Concavity in a coupling for the transverse-field Ising model on two triangles that share a side

The bonds ⟨ij⟩ are 1–2, 1–3, 2–3, 2–4, 3–4. With Pauli matrices, H = Σ J ZᵢZⱼ − Σ h Xᵢ. Bound the lowest eigenvalue E(h) over the whole range given, and at its midpoint the ground-state mean O of dH/dh, which is −Σ Xᵢ.
  (a) J = −1; 2 ≤ h ≤ 4
  (b) J = −1; 1 ≤ h ≤ 5
  (c) J = −2; 2 ≤ h ≤ 4
  (d) J = 1 on 2–3 and −3 elsewhere; 3 ≤ h ≤ 5

Bounds are rounded outwards (lower ones down, upper ones up). Percentages come from the rounded numbers as printed.

(a) No off-diagonal element is positive, so by Perron–Frobenius some ground state is nonnegative and has every symmetry. Up to the site permutations (1 4) and (2 3), and flipping all spins, the amplitudes (with their weights) are ψ₁ on ↑↑↑↑ (2), ψ₂ on ↓↑↑↑ (4), ψ₃ on ↑↓↑↑ (4), ψ₄ on ↓↓↑↑ (4), ψ₅ on ↓↑↑↓ (2). The weight w counts the configurations that share an amplitude. H is symmetric for the squared norm Σ wψ², and ⟨H⟩ = Σ wψ(Hψ)/Σ wψ². On the amplitudes, H acts as
  (Hψ)₁ = −5ψ₁ − 2hψ₂ − 2hψ₃
  (Hψ)₂ = −hψ₁ − ψ₂ − 2hψ₄ − hψ₅
  (Hψ)₃ = −hψ₁ + ψ₃ − 2hψ₄ − hψ₅
  (Hψ)₄ = −2hψ₂ − 2hψ₃ + ψ₄
  (Hψ)₅ = −2hψ₂ − 2hψ₃ + 3ψ₅

For any positive ψ, the lowest level is a weighted average of the entry-by-entry ratios Hψ/ψ, as the overlap of ψ with that nonnegative ground state shows. So the least ratio is a lower bound (Barta). Barta's bound at the two ends:
  at h = 2, ψ = (54, 29, 23, 21, 18) gives Hψ = (−478, −257, −205, −187, −154) and E ≥ −205/23 ≥ −8.92
  at h = 4, ψ = (60, 45, 40, 39, 35) gives Hψ = (−980, −737, −652, −641, −575) and E ≥ −641/39 ≥ −16.44
A minimum of linear functions is concave, so in between E lies above the chord through these bounds: E ≥ −1.4 − 3.76h.

The trial state (10, 7, 6, 6, 5) gives
  E ≤ [−1000 − 196 + 144 + 144 + 150 + (−520 − 756 − 648 − 624 − 260)h]/(200 + 196 + 144 + 144 + 50) = (−758 − 2808h)/734,
so −12.680 ≤ E(3) ≤ −12.5. The midpoint's ground state is a trial state at both ends, so E(midpoint ± s) ≤ E(midpoint) ± sO. Thus (−16.44 + 12.5) ≤ O ≤ (−12.5 + 8.92), or −3.940 ≤ O ≤ −3.580. Numerically (uncertified) E(3) ≈ −12.516 and O ≈ −3.791, so the range is 9.5% of |O|.

(b) Now
  (Hψ)₁ = −5ψ₁ − 2hψ₂ − 2hψ₃
  (Hψ)₂ = −hψ₁ − ψ₂ − 2hψ₄ − hψ₅
  (Hψ)₃ = −hψ₁ + ψ₃ − 2hψ₄ − hψ₅
  (Hψ)₄ = −2hψ₂ − 2hψ₃ + ψ₄
  (Hψ)₅ = −2hψ₂ − 2hψ₃ + 3ψ₅

Barta's bound at the two ends:
  at h = 1, ψ = (49, 14, 10, 7, 6) gives Hψ = (−293, −83, −59, −41, −30) and E ≥ −293/49 ≥ −5.98
  at h = 5, ψ = (41, 33, 30, 30, 27) gives Hψ = (−835, −673, −610, −600, −549) and E ≥ −673/33 ≥ −20.40
The chord gives E ≥ −2.375 − 3.605h.

The trial state (10, 7, 6, 6, 5) gives
  E ≤ [−1000 − 196 + 144 + 144 + 150 + (−520 − 756 − 648 − 624 − 260)h]/(200 + 196 + 144 + 144 + 50) = (−758 − 2808h)/734,
so −13.190 ≤ E(3) ≤ −12.5. The ends then give (−20.4 + 12.5)/2 ≤ O ≤ (−12.5 + 5.98)/2, or −3.950 ≤ O ≤ −3.260. Numerically E(3) ≈ −12.516 and O ≈ −3.791, so the range is 18% of |O|.

(c) Now
  (Hψ)₁ = −10ψ₁ − 2hψ₂ − 2hψ₃
  (Hψ)₂ = −hψ₁ − 2ψ₂ − 2hψ₄ − hψ₅
  (Hψ)₃ = −hψ₁ + 2ψ₃ − 2hψ₄ − hψ₅
  (Hψ)₄ = −2hψ₂ − 2hψ₃ + 2ψ₄
  (Hψ)₅ = −2hψ₂ − 2hψ₃ + 6ψ₅

Barta's bound at the two ends:
  at h = 2, ψ = (49, 14, 10, 7, 6) gives Hψ = (−586, −166, −118, −82, −60) and E ≥ −586/49 ≥ −11.96
  at h = 4, ψ = (54, 29, 23, 21, 18) gives Hψ = (−956, −514, −410, −374, −308) and E ≥ −410/23 ≥ −17.83
The chord gives E ≥ −6.09 − 2.935h.

The trial state (15, 6, 5, 4, 3) gives
  E ≤ [−4500 − 288 + 200 + 128 + 108 + (−660 − 624 − 520 − 352 − 132)h]/(450 + 144 + 100 + 64 + 18) = (−4352 − 2288h)/776,
so −14.895 ≤ E(3) ≤ −14.45. The ends then give (−17.83 + 14.45) ≤ O ≤ (−14.45 + 11.96), or −3.380 ≤ O ≤ −2.490. Numerically E(3) ≈ −14.467 and O ≈ −2.980, so the range is 30% of |O|.

(d) Now
  (Hψ)₁ = −11ψ₁ − 2hψ₂ − 2hψ₃
  (Hψ)₂ = −hψ₁ + ψ₂ − 2hψ₄ − hψ₅
  (Hψ)₃ = −hψ₁ − ψ₃ − 2hψ₄ − hψ₅
  (Hψ)₄ = −2hψ₂ − 2hψ₃ − ψ₄
  (Hψ)₅ = −2hψ₂ − 2hψ₃ + 13ψ₅

Barta's bound at the two ends:
  at h = 3, ψ = (40, 13, 15, 12, 6) gives Hψ = (−608, −197, −225, −180, −90) and E ≥ −76/5 = −15.2
  at h = 5, ψ = (44, 23, 25, 23, 14) gives Hψ = (−964, −497, −545, −503, −298) and E ≥ −241/11 ≥ −21.91
The chord gives E ≥ −5.135 − 3.355h.

The trial state (14, 6, 7, 6, 3) gives
  E ≤ [−4312 + 144 − 196 − 144 + 234 + (−728 − 696 − 812 − 624 − 156)h]/(392 + 144 + 196 + 144 + 18) = (−4274 − 3016h)/894,
so −18.555 ≤ E(4) ≤ −18.27. The ends then give (−21.91 + 18.27) ≤ O ≤ (−18.27 + 15.2), or −3.640 ≤ O ≤ −3.070. Numerically E(4) ≈ −18.287 and O ≈ −3.374, so the range is 17% of |O|.